Two coupled potential curves

(a) A particle on the line with two internal states has H = −d²/dx² + [[V₁, C], [C, V₂]] (ħ²/2m = 1), with V₁ = 4x² + x, V₂ = x² − 4x and C = 2x. Enclose its lowest energy E₀.
(b) As in (a), with V₁ = 4x² + 2x.

Bounds are rounded outwards (lower ones down, upper ones up). Gaps and percentages come from the rounded numbers as printed.

(a) Each channel obeys −d²/dx² ≥ W′ − W² with a W of its own. So with Uᵢ = Vᵢ + Wᵢ′ − Wᵢ², H ≥ E if U₁ > E and (U₁ − E)(U₂ − E) ≥ C² everywhere.

Take W₁ = W₂ = 4x/5 − 8/5, and E = −4. Then
  U₁ − E = 84x²/25 + 89x/25 + 56/25 = (84/25)(x + 89/168)² + 2179/1680
  U₂ − E = 9x²/25 − 36x/25 + 56/25
  (U₁ − E)(U₂ − E) − C² = 756x⁴/625 − 2223x³/625 − 496x²/625 + 2968x/625 + 3136/625 = (756/625)(x² − 247x/168 − 17/12)² + (53/2800)(x − 406/53)² + 392/265
so E₀ ≥ −4.

Upper bound. Put exp(−a(x − bᵢ)²/2) in channel i, with overlap exp(−a(b₁ − b₂)²/4). For a = 1, b₁ = 7/4 and b₂ = 2, the channels' energies are 1/2 + 2 + 14 = 33/2 and 1/2 + 1/2 − 4 = −3, and their coupling is 15e^(−1/64)/4. So E₀ ≤ 27/4 − √((39/4)² + 225e^(−1/32)/16) < −3.675.

So −4.000 ≤ E₀ ≤ −3.675, a gap of 32% of the height above the lower adiabatic curve's minimum (1.02). Numerically (uncertified) E₀ ≈ −3.6869. On the same scale the lower bound misses it by 31%, and the upper by 1.2%.

(b) Take W₁ = W₂ = 3x/4 − 8/5, and E = −4. Then
  U₁ − E = 55x²/16 + 22x/5 + 219/100 = (55/16)(x + 16/25)² + 391/500
  U₂ − E = 7x²/16 − 8x/5 + 219/100
  (U₁ − E)(U₂ − E) − C² = 385x⁴/256 − 143x³/40 − 2043x²/800 + 1533x/250 + 47961/10000 = (x + 4/5)²[(385/256)(x − 348/175)² + 66/875] + (1/32)(x + 648/125)² + 25473/250000
so E₀ ≥ −4.

For a = 1, b₁ = 7/4 and b₂ = 2, the channels' energies are 1/2 + 2 + 63/4 = 73/4 and 1/2 + 1/2 − 4 = −3, and their coupling is 15e^(−1/64)/4. So E₀ ≤ 61/8 − √((85/8)² + 225e^(−1/32)/16) < −3.623.

So −4.000 ≤ E₀ ≤ −3.623, a gap of 37% of the height above the lower adiabatic curve's minimum (1.02). Numerically (uncertified) E₀ ≈ −3.6339. On the same scale the lower bound misses it by 36%, and the upper by 1.1%.